Four-photon Rabi model with a Stark term and a Kerr term: which of two sectors lies lower

A doublet (σz = ±1, σ₊ = σ₋† = |↑⟩⟨↓|) couples to an untruncated oscillator a. In units of a's quantum,
H = a†a + 0.25σz + 0.5σz a†a + 0.2a†²a² + 0.08(a⁴ + a†⁴)(σ₊ + σ₋).
E₁ is the lowest energy among the states that H connects to |1,↓⟩ (one quantum), and E₂ the same for |2,↓⟩. Enclose E₂ − E₁.

Bounds are rounded outwards (lower ones down, upper ones up), and pivots are rounded down. Gaps come from the printed numbers.

First sector. a⁴σ₊ annihilates |1,↓⟩, and a†⁴σ₊ and a†⁴σ₋ alternately generate |1,↓⟩, |5,↑⟩, |9,↓⟩, |13,↑⟩, |17,↓⟩, …. In this chain d(n) = ⟨n|H|n⟩ and β(n) = ⟨n−1|H|n⟩², counting sites from 0.
|8j+1,↓⟩: d(2j) = (8j+1) − 0.25 − 0.5(8j+1) + 0.2(8j+1)(8j) = 12.8j² + 5.6j + 0.25, β(2j) = 0.0064(8j+1)(8j)(8j−1)(8j−2).
|8j+5,↑⟩: d(2j+1) = (8j+5) + 0.25 + 0.5(8j+5) + 0.2(8j+5)(8j+4) = 12.8j² + 26.4j + 11.75, β(2j+1) = 0.0064(8j+5)(8j+4)(8j+3)(8j+2).
Thus d = 0.25, 11.75, 18.65, 50.95, 62.65, 115.75, 132.25, 206.15, … and β = 0, 0.768, 19.3536, 109.824, 365.568, 919.296, 1943.04, 3648.1536, ….

Second sector. a⁴σ₊ annihilates |2,↓⟩, and a†⁴σ₊ and a†⁴σ₋ alternately generate |2,↓⟩, |6,↑⟩, |10,↓⟩, |14,↑⟩, |18,↓⟩, ….
|8j+2,↓⟩: d(2j) = (8j+2) − 0.25 − 0.5(8j+2) + 0.2(8j+2)(8j+1) = 12.8j² + 8.8j + 1.15, β(2j) = 0.0064(8j+2)(8j+1)(8j)(8j−1).
|8j+6,↑⟩: d(2j+1) = (8j+6) + 0.25 + 0.5(8j+6) + 0.2(8j+6)(8j+5) = 12.8j² + 29.6j + 15.25, β(2j+1) = 0.0064(8j+6)(8j+5)(8j+4)(8j+3).
Thus d = 1.15, 15.25, 22.75, 57.65, 69.95, 125.65, 142.75, 219.25, … and β = 0, 2.304, 32.256, 153.7536, 470.016, 1123.584, 2296.32, 4209.408, ….

In the first sector, ψ = (50, −4, 1) has Σψ² = 2517 and Σdψ² = 625 + 188 + 18.65 = 831.65, and the links subtract 2(200√0.768 + 4√19.3536) ≥ 385.7, so ⟨H⟩ ≤ (831.65 − 385.7)/2517 ≤ 0.178. For any weight q > 0, a link can lower the energy by at most qψ(n)² + (β/q)ψ(n−1)², by a completed square. So H ≥ diag R, with R(n) = d(n) − q(n) − β(n+1)/q(n+1) and q(0) = 0. In the second sector, q(2j) = 0.16(8j+2)(8j+1) and q(2j+1) = 0.16(8j+6)(8j+5) give, for n ≥ 1,
R(2j) = 12.8j² + 8.8j + 1.15 − 0.16(8j+2)(8j+1) − 0.04(8j+4)(8j+3) = 2.72j + 0.35,
R(2j+1) = 12.8j² + 29.6j + 15.25 − 0.16(8j+6)(8j+5) − 0.04(8j+8)(8j+7) = 10.72j + 8.21.
Beyond site 3, R(n) ≥ R(4) = 5.79 ≥ x = 0.965, so there the pivots of H − x, eliminated inwards by p(n) = d(n) − x − β(n+1)/p(n+1), are at least q(n). From q(4) = 48.96, rounding down:
p(3): 56.685 − 470.016/48.96 → 47.085
p(2): 21.785 − 153.7536/47.085 → 18.519
p(1): 14.285 − 32.256/18.519 → 12.543
p(0): 0.185 − 2.304/12.543 → 0.001
All are positive, so E₂ ≥ 0.965 > 0.178 ≥ E₁.

Conversely, for E₂, ψ = (100, −12, 4, −1) has Σψ² = 10161 and Σdψ² = 11500 + 2196 + 364 + 57.65 = 14117.65, and the links subtract 2(1200√2.304 + 48√32.256 + 4√153.7536) ≥ 4287, so ⟨H⟩ ≤ (14117.65 − 4287)/10161 ≤ 0.968. For E₁, q(2j) = 0.16(8j+1)(8j) and q(2j+1) = 0.16(8j+5)(8j+4) give
R(2j) = 12.8j² + 5.6j + 0.25 − 0.16(8j+1)(8j) − 0.04(8j+3)(8j+2) = 2.72j + 0.01,
R(2j+1) = 12.8j² + 26.4j + 11.75 − 0.16(8j+5)(8j+4) − 0.04(8j+7)(8j+6) = 10.72j + 6.87.
Beyond site 3, R(n) ≥ R(4) = 5.45 ≥ x = 0.174, and from q(4) = 43.52:
p(3): 50.776 − 365.568/43.52 → 42.376
p(2): 18.476 − 109.824/42.376 → 15.884
p(1): 11.576 − 19.3536/15.884 → 10.357
p(0): 0.076 − 0.768/10.357 → 0.001
Hence 0.787 ≤ E₂ − E₁ ≤ 0.968 − 0.174 = 0.794.

With more digits, and the two gaps' sum relative to the splitting of about 0.791:
last site kept | E₁ | E₂ | both gaps/splitting | decided | time
1 | [0.172, 0.184] | [0.958, 0.989] | 0.054 | yes | 9 ms
2 | [0.1747, 0.1771] | [0.9631, 0.9700] | 0.012 | yes | 10 ms
3 | [0.17583, 0.17607] | [0.96629, 0.96703] | 0.0012 | yes | 10 ms
4 | [0.175866, 0.175917] | [0.96637, 0.96654] | 2.8e-4 | yes | 10 ms
5 | [0.1758846, 0.1758913] | [0.966430, 0.966454] | 3.9e-5 | yes | 10 ms
So 0.790538 ≤ E₂ − E₁ ≤ 0.790570 from the last row, against 0.9 without the coupling. The last row's upper states have ⟨a†a⟩ ≈ 1.03 and ⟨σz⟩ ≈ −0.986, against ⟨a†a⟩ ≈ 2.07 and ⟨σz⟩ ≈ −0.971 (uncertified).

With the couplings scaled by λ:
λ | E₂ − E₁
0.25 | [0.893, 0.894]
0.5 | [0.875, 0.876]
0.75 | [0.842, 0.843]
1 | [0.790, 0.791]
1.25 | [0.708, 0.709]